Casimir bounds for a Heisenberg magnet on the infinite square lattice of linked tetrahedra

Site i has spin sᵢ and spin vector Sᵢ (ħ = 1), for which its name also stands. Letters name the sites of a cell, subscripts give the cell's coordinates, and H is the sum of h over all translations. Enclose the ground-state energy per cell, e₀, for
  (a) h = 2a₀₀·b₀₀ + 2b₀₀·c₀₀ + 2c₀₀·d₀₀ + 2a₀₀·d₀₀ + a₀₀·c₀₀ + b₀₀·d₀₀ + 5a₁₀·c₀₀ + 5b₀₁·d₀₀, with all spins 5/2
  (b) h = a₀₀·b₀₀ + b₀₀·c₀₀ + c₀₀·d₀₀ + a₀₀·d₀₀ + 4a₀₀·c₀₀ + 4b₀₀·d₀₀ + a₁₀·c₀₀ + b₀₁·d₀₀, with all spins 1

Bounds are rounded outwards (lower ones down, upper ones up). Percentages come from the rounded numbers as printed.

(a) Giving each term its own lowest eigenvalue, e₀ ≥ −175. Larger blocks can do better, and the addition of angular momenta solves some of them. Translates of a term count as the same term.

If the spins of two groups of sites add up to p ≥ q, the scalar product of their spin vectors is at least −q(p + 1). Allowing stars (a site with some of its neighbours), write h as the sum of the left sides in
  4a₁₀·c₀₀ ≥ −4·(5/2)·(7/2) = −35
  2b₀₁·d₀₀ ≥ −2·(5/2)·(7/2) = −35/2
  (1/2)a₁₀·(c₀₀ + b₁₀ + c₁₀ + d₁₀) ≥ −(1/2)·(5/2)·11 = −55/4
  (1/2)b₀₁·(d₀₀ + a₀₁ + c₀₁) ≥ −(1/2)·(5/2)·(17/2) = −85/8
  b₀₁·(d₀₀ + a₀₁ + c₀₁ + d₀₁) ≥ −(5/2)·11 = −55/2
  (1/2)c₀₀·(a₀₀ + b₀₀ + d₀₀ + a₁₀) ≥ −55/4
  (3/2)d₀₀·(a₀₀ + c₀₀ + b₀₁) ≥ −(3/2)·(5/2)·(17/2) = −255/8
The shared terms add up: 4 + 1/2 + 1/2 = 5 for a₁₀·c₀₀; 2 + 1/2 + 1 + 3/2 = 5 for b₀₁·d₀₀; 1/2 + 1/2 + 1 = 2 for a₀₀·b₀₀; 1/2 + 1/2 = 1 for a₀₀·c₀₀; 1/2 + 3/2 = 2 for a₀₀·d₀₀, c₀₀·d₀₀; 1/2 + 1 + 1/2 = 2 for b₀₀·c₀₀. So e₀ ≥ −150.

Over all pairs of a group with total spin S, Σ Sᵢ·Sⱼ = [S(S+1) − Σ sᵢ(sᵢ+1)]/2. Allowing fully connected groups, write h as the sum of the left sides in
  3a₁₀·c₀₀ ≥ −3·(5/2)·(7/2) = −105/4
  5b₀₁·d₀₀ ≥ −5·(5/2)·(7/2) = −175/4
  a₁₀·(c₀₀ + b₁₀ + d₁₀) ≥ −(5/2)·(17/2) = −85/4
  c₀₀·(b₀₀ + d₀₀ + a₁₀) ≥ −85/4
  a₀₀·b₀₀ + a₀₀·c₀₀ + a₀₀·d₀₀ + b₀₀·c₀₀ + b₀₀·d₀₀ + c₀₀·d₀₀ ≥ (0 − 4·(35/4))/2 = −35/2
Here 3 + 1 + 1 = 5 for a₁₀·c₀₀; 1 + 1 = 2 for a₀₀·b₀₀, a₀₀·d₀₀, b₀₀·c₀₀, c₀₀·d₀₀. So e₀ ≥ −130. Allowing bipartite blocks (two groups with every bond between them) gains nothing.

For an upper bound, take the state, repeated under the translations (x, y) with x + y even, with
  d₁₁ + a₁₂ + c₁₂ (spin 15/2) and b₁₂ coupled to spin 5 up, with scalar product −85/4 and ⟨d₁₁ᶻ⟩ = ⟨a₁₂ᶻ⟩ = ⟨c₁₂ᶻ⟩ = 85/36, ⟨b₁₂ᶻ⟩ = −25/12
  a₀₀ᶻ = c₀₀ᶻ = d₁₀ᶻ = −5/2, b₀₀ᶻ = 5/2
In a group of sites at its largest spin p, Sᵢ acts as sᵢ/p times the group's spin, and an inner bond gives sᵢsⱼ. The moments follow from a rule: if spins p and q are coupled to total spin S with Sᶻ = S, the first has the mean z component [S(S+1) + p(p+1) − q(q+1)]/(2S + 2). A bond between separate factors of the state gives ⟨Sᵢᶻ⟩⟨Sⱼᶻ⟩. Two cells give e₀ ≤ [2·(−5/2)·(5/2) + 2·(5/2)·(−5/2) + 2·(−5/2)·(85/36) + 2·(−5/2)·(85/36) + 25/4 + (5/2)·(85/36) + 5·(−5/2)·(85/36) + 5·(−85/12) + 2·(−85/12) + 2·(−85/12) + 2·(85/36)·(−5/2) + 2·(85/36)·(−5/2) + 25/4 + (−25/12)·(−5/2) + 5·(85/36)·(−5/2) + 5·(−5/2)·(5/2)]/2 = −7295/72 ≤ −101.3194.

Hence −130 ≤ e₀ ≤ −101.3194, a gap of 28% of the trial energy's depth below the spectrum's mean (at 0).

(b) Term by term, e₀ ≥ −28.

Allowing stars, write h as the sum of the left sides in
  3a₀₀·c₀₀ ≥ −3·1·2 = −6
  3b₀₀·d₀₀ ≥ −6
  (1/2)a₁₀·(c₀₀ + b₁₀ + c₁₀ + d₁₀) ≥ −(1/2)·1·5 = −5/2
  (1/2)b₀₁·(d₀₀ + a₀₁ + c₀₁ + d₀₁) ≥ −5/2
  (1/2)c₀₀·(a₀₀ + b₀₀ + d₀₀ + a₁₀) ≥ −5/2
  (1/2)d₀₀·(a₀₀ + b₀₀ + c₀₀ + b₀₁) ≥ −5/2
Here 3 + 1/2 + 1/2 = 4 for a₀₀·c₀₀, b₀₀·d₀₀; 1/2 + 1/2 = 1 for a₁₀·c₀₀, a₀₀·b₀₀, a₀₀·d₀₀, b₀₁·d₀₀, b₀₀·c₀₀, c₀₀·d₀₀. So e₀ ≥ −22.

Allowing fully connected groups, write h as the sum of the left sides in
  2a₀₀·c₀₀ ≥ −2·1·2 = −4
  2b₀₀·d₀₀ ≥ −4
  a₁₀·(c₀₀ + c₁₀) ≥ −1·3 = −3
  b₀₁·(d₀₀ + d₀₁) ≥ −3
  a₀₀·b₀₀ + a₀₀·c₀₀ + a₀₀·d₀₀ + b₀₀·c₀₀ + b₀₀·d₀₀ + c₀₀·d₀₀ ≥ (0 − 4·2)/2 = −4
Here 2 + 1 + 1 = 4 for a₀₀·c₀₀, b₀₀·d₀₀. So e₀ ≥ −18. Allowing bipartite blocks gains nothing.

For an upper bound, take the state, repeated in every cell, with
  the singlets a₀₀·c₀₀ = b₀₀·d₀₀ = −2
This gives ⟨h⟩ = 4·(−2) + 4·(−2) = −16.

Hence −18 ≤ e₀ ≤ −16, a gap of 13% of the trial energy's depth below the spectrum's mean (at 0).